4-state Potts model on the simple cubic lattice, with J₁, J₃ and J₄

The infinite simple cubic lattice consists of the integer points (x, y, z), with metric R² = x² + y² + z². Each site has one of 4 colours s, and H = Σ J δ(sᵢ, sⱼ), counting each pair once, with couplings labelled by symmetry class.

class | R² | example | pairs per site
1 | 1 | (0,0,0) to (1,0,0) | 3
3 | 3 | (0,0,0) to (1,1,1) | 4
4 | 4 | (0,0,0) to (2,0,0) | 3

Bound the ground-state energy per site, E₀, for (J₁, J₃, J₄) = (−5, −2, 5), (−8, 3, 1), (−8, 1, 1), (−2, 1, 1), (6, −5, 5) and (−5, 1, 1).

With spatial averages P = ⟨δ(sᵢ, sⱼ)⟩, the energy per site is E = 3J₁P₁ + 4J₃P₃ + 3J₄P₄. An inequality that holds in every state of a small cluster can be averaged over all the cluster's symmetry images. That makes it a linear constraint on these moments in any configuration, periodic or not. Below, a, b, c, … are the values on a cluster's sites, in order, and brackets give the classes of their pairs. Each step adds a constraint that the last optimum violates, and minimizes E again. The steps were picked from a wider search, with the final certificate known.

For (−5, −2, 5), E = −15P₁ − 8P₃ + 15P₄. Term by term, E ≥ −23 at the moments (P₁, P₃, P₄) = (1, 1, 0).
On the straight row a (0,0,0), b (1,0,0), c (2,0,0) [ab, bc in class 1; ac in 4], weights 1, −1, 1 give ⟨Σ N²⟩ = 3 − 4P₁ + 2P₄ ≥ 1, or L₁ = 1 − 2P₁ + P₄ ≥ 0. Here N is the total weight of the sites of one colour, and 4 integers with a given sum have the least Σ N² when as equal as possible. It was −1 at the last optimum; now linear programming gives E ≥ −31/2 at (1/2, 1, 0).
On the triangle a (0,0,0), b (2,0,0), c (1,1,1) [ac, bc in 3; ab in 4], weights 1, 1, −1 give ⟨Σ N²⟩ = 3 − 4P₃ + 2P₄ ≥ 1, or L₂ = 1 − 2P₃ + P₄ ≥ 0. It was −1; now E ≥ −23/2 at (1/2, 1/2, 0).
The certificate is E + 23/2 = (15/2)L₁ + 4L₂ + (7/2)P₄, in which no term is negative. From above, a search of periodic cells suggests colour 1 where x + y − z ≡ 0, 1 mod 4; otherwise colour 2 (4-site cell). Per cell 6 of 12, 8 of 16 and 0 of 12 pairs are alike, which matches the optimum, so E₀ = −23/2.
Relative to the ordering energy (a uniformly random configuration’s energy minus this one’s), −2 + 23/2 = 19/2, the gap went 121%, 42%, 0, and dropping one constraint reopens it to 79% (L₁) or 42% (L₂). For general couplings the multipliers are −3J₁/2 on L₁, −2J₃ on L₂ and (3J₁ + 4J₃ + 6J₄)/2 on P₄. Varying J₄ alone, the proof holds for J₄ ≥ 23/6. Below 23/6 the structure is beaten by colour 1 everywhere, with moments (1, 1, 1).

For (−8, 3, 1), E = −24P₁ + 12P₃ + 3P₄. With L₁ and L₂, E ≥ −21 at (1, 0, 1).
On the tetrahedron a (1,1,0), b (1,0,0), c (0,0,0), d (0,0,1) [ab, bc, cd in 1; da in 3], one of a = b, b = c, c = d, d ≠ a must fail. Their failure rates obey 3(1 − P₁) + (P₃) ≥ 1, or L₃ = 2 − 3P₁ + P₃ ≥ 0. It was −1; now E ≥ −15 at (2/3, 0, 1/3).
On a (−1,0,0), b (0,0,0), c (1,0,0), d (0,1,0), e (0,1,1), with [ab] for δ(a, b), add these lines, whose means follow the arrows:
  −([ab] + [bc] + [bd] + [de]) → −4P₁
  [ae] + [ce] → 2P₃
  [ac] → P₄
Over 4⁵ states the least sum is −2, so L₄ = 2 − 4P₁ + 2P₃ + P₄ ≥ 0. It was −1/3; now E ≥ −14 at (2/3, 0, 2/3).
The certificate is E + 14 = 4L₃ + 3L₄ + 2P₃. Take colour 1 where z ≡ 0 mod 3; colour 2 for 2; otherwise colour 3 (3-site cell). Per cell 6 of 9, 0 of 12 and 6 of 9 pairs are alike, which matches the optimum, so E₀ = −14.
Relative to the ordering energy, −9/4 + 14 = 47/4, the gap went 60%, 8.5%, 0, and dropping one constraint reopens it to 8.5% (L₃) or 8.5% (L₄). The simpler choice of colour 1 where z ≡ 0 mod 2; otherwise colour 2 (2-site cell) has moments (2/3, 0, 1), so the certificate's nonzero term is L₄ = 1/3, and it lies 3·(1/3) = 1 above the lower bound.

For (−8, 1, 1), E = −24P₁ + 4P₃ + 3P₄. With L₁ to L₄, E ≥ −17 at (1, 1, 1).
The certificate is E + 17 = 3L₁ + 4L₃ + 6(1 − P₁). Take colour 1 everywhere. Per cell 3 of 3, 4 of 4 and 3 of 3 pairs are alike, which matches the optimum, so E₀ = −17.
Relative to the ordering energy, −17/4 + 17 = 51/4, dropping one constraint reopens the gap to 5.9% (L₁) or 16% (L₃). As P₄ = 1 + L₁ − 2(1 − P₁), and P₄ ≤ 1 always, any configuration within ε of E₀ has 1 − (1/3)ε ≤ P₄ ≤ 1.

For (−2, 1, 1), E = −6P₁ + 4P₃ + 3P₄. With L₁ to L₄, E ≥ −3 at (1/2, 0, 0).
On the sites of L₄, add:
  −[bd] − 3([ab] + [bc]) → −7P₁
  2([ae] + [ce]) → 4P₃
  3[ac] → 3P₄
  [ad] + [cd] − 2[be] → 0, in a further class 2, with R² = 2
Over 4⁵ states the least sum is −3, so L₅ = 3 − 7P₁ + 4P₃ + 3P₄ ≥ 0. It was −1/2; now E ≥ −18/7 at (3/7, 0, 0).
On a (−1,0,0), b (0,0,0), c (1,0,0), d (0,−1,1), e (0,1,1) [ab, bc in 1; bd, be in 2; ad, ae, cd, ce in 3; ac, de in 4], weights 1, −1, 1, 1, 1 give ⟨Σ N²⟩ = 5 − 4P₁ + 8P₃ + 4P₄ − 4P₂ ≥ 1+1+1, or 1 − 2P₁ + 4P₃ + 2P₄ − 2P₂ ≥ 0. On the centred octahedron a (0,0,−1), b (0,−1,0), c (−1,0,0), d (0,0,0), e (1,0,0), f (0,1,0), g (0,0,1) [ad, bd, cd, de, df, dg in 1; ab, ac, ae, af, bc, be, bg, cf, cg, ef, eg, fg in 2; ag, bf, ce in 4], weights 1, 1, 1, −1, 1, 1, 1 give ⟨Σ N²⟩ = 7 − 12P₁ + 6P₄ + 24P₂ ≥ 4+1+1+1, or −2P₁ + P₄ + 4P₂ ≥ 0. Adding these two with weights 2 and 1 cancels P₂ and leaves L₆ = 2 − 6P₁ + 8P₃ + 5P₄ ≥ 0. It was −4/7; now E ≥ −5/2 at (1/2, 1/8, 0).
The certificate is E + 5/2 = (1/6)L₁ + (2/3)L₅ + (1/6)L₆. Take colour 1 at (0,0,−1), (0,−1,0), (0,0,0), (3,0,0), (1,2,0), (1,−1,2), (1,0,2), (0,2,2); colour 2 at (1,0,−1), (0,−1,1), (0,0,1), (3,0,1), (1,2,1), (0,−1,2), (0,0,2), (1,2,2); colour 3 at (1,−1,0), (1,0,0), (2,0,0), (0,2,0), (1,−1,1), (1,0,1), (2,0,1), (0,2,1); otherwise colour 4, with periods (2,3,0), (2,0,3), (−2,0,3) (36-site cell). Per cell 60 of 108, 12 of 144 and 24 of 108 pairs are alike, and the moments are (5/9, 1/12, 2/9), so −5/2 ≤ E₀ ≤ −7/3. The gap, (1/6)·(1/9) + (2/3)·(1/9) + (1/6)·(4/9) = 1/6, comes from L₁ = 1/9, L₅ = 1/9 and L₆ = 4/9. The search did not close it.
Relative to the ordering energy, 1/4 + 7/3 = 31/12, the gap went 26%, 9.2%, 6.5%, and dropping one constraint widens it to 13% (L₅) or 9.2% (L₆). Dropping just L₁ costs nothing. The simpler choice of colour 1 where z ≡ 0 mod 3; colour 2 for 2; otherwise colour 3 (3-site cell) has moments (2/3, 0, 2/3), so the certificate's nonzero terms are L₁ = 1/3, L₅ = 1/3 and L₆ = 4/3, and it lies (1/6)·(1/3) + (2/3)·(1/3) + (1/6)·(4/3) = 1/2 above the lower bound.

For (6, −5, 5), E = 18P₁ − 20P₃ + 15P₄. With L₁ to L₆, E ≥ −10 at (0, 1/2, 0).
On a (−1,0,0), b (0,0,0), c (1,0,0), d (0,−1,1), e (0,1,1) [ab, bc in 1; bd, be in 2; ad, ae, cd, ce in 3; ac, de in 4], weights 1, 1, 1, −1, −1 give ⟨Σ N²⟩ = 5 + 4P₁ − 8P₃ + 4P₄ − 4P₂ ≥ 1, or 1 + P₁ − 2P₃ + P₄ − P₂ ≥ 0. On the centred octahedron a (0,0,−1), b (0,−1,0), c (−1,0,0), d (0,0,0), e (1,0,0), f (0,1,0), g (0,0,1) [ad, bd, cd, de, df, dg in 1; ab, ac, ae, af, bc, be, bg, cf, cg, ef, eg, fg in 2; ag, bf, ce in 4], unit weights give ⟨Σ N²⟩ = 7 + 12P₁ + 6P₄ + 24P₂ ≥ 4+4+4+1, or −1 + 2P₁ + P₄ + 4P₂ ≥ 0. Adding these two with weights 4 and 1 cancels P₂ and leaves L₇ = 3 + 6P₁ − 8P₃ + 5P₄ ≥ 0. It was −1; now E ≥ −15/2 at (0, 3/8, 0).
On a (−1,0,0), b (0,0,0), c (1,0,0), d (0,−1,1), e (0,1,1) [ab, bc in 1; bd, be in 2; ad, ae, cd, ce in 3; ac, de in 4], weights 1, 1, 1, −1, −1 give ⟨Σ N²⟩ = 5 + 4P₁ − 8P₃ + 4P₄ − 4P₂ ≥ 1, or 1 + P₁ − 2P₃ + P₄ − P₂ ≥ 0. On a (0,0,0), b (1,0,0), c (2,0,0), d (0,1,0), e (1,1,0), f (2,1,0) [ab, ad, bc, be, cf, de, ef in 1; ae, bd, bf, ce in 2; ac, df in 4; af, cd in a further class 5, with R² = 5], unit weights give ⟨Σ N²⟩ = 6 + 14P₁ + 4P₄ + 8P₂ + 4P₅ ≥ 4+4+1+1, or −2 + 7P₁ + 2P₄ + 4P₂ + 2P₅ ≥ 0. On a (1,0,−1), b (0,−1,0), c (−1,0,0), d (0,0,0), e (0,1,0), f (1,0,1) [bd, cd, de in 1; ad, bc, ce, df in 2; ab, ae, bf, ef in 3; af, be in 4; ac, cf in 5], weights −1, 1, 1, 1, 1, −1 give ⟨Σ N²⟩ = 6 + 6P₁ − 8P₃ + 4P₄ − 4P₅ ≥ 1+1, or 2 + 3P₁ − 4P₃ + 2P₄ − 2P₅ ≥ 0. Adding these three with weights 4, 1 and 1 cancels P₂ and P₅ and leaves 4 + 14P₁ − 12P₃ + 8P₄ ≥ 0, or L₈ = 2 + 7P₁ − 6P₃ + 4P₄ ≥ 0. It was −1/4; now E ≥ −36/5 at (1/10, 9/20, 0).
The certificate is E + 36/5 = (8/5)L₇ + (6/5)L₈ + (11/5)P₄. Take colour 1 at (0,0,0), (0,1,0); colour 2 at (1,1,0), (0,0,1); colour 3 at (0,2,0), (0,3,0); otherwise colour 4, with periods (1,0,1), (1,2,−1), (−1,2,1) (8-site cell). Per cell 4 of 24, 16 of 32 and 0 of 24 pairs are alike, and the moments are (1/6, 1/2, 0), so −36/5 ≤ E₀ ≤ −7. The gap, (6/5)·(1/6) = 1/5, comes from L₈ = 1/6. The search did not close it.
Relative to the ordering energy, 13/4 + 7 = 41/4, the gap went 29%, 4.9%, 2.0%, and dropping one constraint widens it to 4.2% (L₇) or 4.9% (L₈). The simpler choice of colour 1 at (0,0,0); colour 2 at (0,1,0); colour 3 at (0,0,1); otherwise colour 4, with periods (1,1,1), (1,−1,1), (−1,1,1) (4-site cell) has moments (0, 1, 1), so the certificate's nonzero term is P₄ = 1, and it lies (11/5)·1 = 11/5 above the lower bound.

For (−5, 1, 1), E = −15P₁ + 4P₃ + 3P₄. With L₁ to L₈, E ≥ −35/4 at (3/4, 1/4, 1/2).
On a (0,0,0), b (1,0,0), c (2,0,0), d (0,1,1), e (1,1,1) [ab, bc, de in 1; ad, be in 2; ae, bd, ce in 3; ac in 4; cd in a further class 6, with R² = 6], weights 1, −1, 1, −1, 1 give ⟨Σ N²⟩ = 5 − 6P₁ + 6P₃ + 2P₄ − 4P₂ − 2P₆ ≥ 1, or 2 − 3P₁ + 3P₃ + P₄ − 2P₂ − P₆ ≥ 0. On a (2,0,−1), b (0,−1,0), c (0,0,0), d (2,0,0), e (0,1,0), f (2,0,1) [ad, bc, ce, df in 1; af, be, cd in 4; ac, bd, cf, de in 5; ab, ae, bf, ef in 6], weights 1, 1, −1, −1, 1, 1 give ⟨Σ N²⟩ = 6 − 8P₁ + 6P₄ − 8P₅ + 8P₆ ≥ 1+1, or 2 − 4P₁ + 3P₄ − 4P₅ + 4P₆ ≥ 0. On a (1,0,−1), b (0,−1,0), c (0,0,0), d (1,0,0), e (2,0,0), f (0,1,0), g (1,0,1) [ad, bc, cd, cf, de, dg in 1; ac, ae, bd, cg, df, eg in 2; ab, af, bg, fg in 3; ag, bf, ce in 4; be, ef in 5], weights 1, 1, −1, −2, 1, 1, 1 give ⟨Σ N²⟩ = 10 − 12P₁ + 8P₃ + 2P₄ − 8P₂ + 4P₅ ≥ 1+1, or 4 − 6P₁ + 4P₃ + P₄ − 4P₂ + 2P₅ ≥ 0. On a (0,0,0), b (1,0,0), c (2,0,0), d (0,1,0), e (1,1,0), f (2,1,0), g (1,2,0) [ab, ad, bc, be, cf, de, ef, eg in 1; ae, bd, bf, ce, dg, fg in 2; ac, bg, df in 4; af, ag, cd, cg in 5], weights −1, 2, −1, 1, −2, 1, 1 give ⟨Σ N²⟩ = 13 − 32P₁ + 8P₄ + 20P₂ − 8P₅ ≥ 1, or 3 − 8P₁ + 2P₄ + 5P₂ − 2P₅ ≥ 0. Adding these four with weights 4, 1, 18 and 16 cancels P₂, P₅ and P₆ and leaves L₉ = 130 − 252P₁ + 84P₃ + 57P₄ ≥ 0. It was −19/2; now E ≥ −17/2 at (5/6, 1/2, 2/3).
The certificate is E + 17/2 = (3/2)L₁ + (34/19)L₃ + (1/38)L₉. Take colour 1 where z ≡ 0, 1 mod 4; otherwise colour 2 (4-site cell). Per cell 10 of 12, 8 of 16 and 8 of 12 pairs are alike, which matches the optimum, so E₀ = −17/2.
Relative to the ordering energy, −2 + 17/2 = 13/2, the gap went 3.8%, 0, and dropping one constraint reopens it to 5.1% (L₁), 6.2% (L₃) or 3.8% (L₉). As P₃ = 1/2 − (3/2)L₁ − (23/19)L₃ + (1/38)L₉, any configuration within ε of E₀ has 1/2 − ε ≤ P₃ ≤ 1/2 + ε.

The searches whose results were kept took 10 s.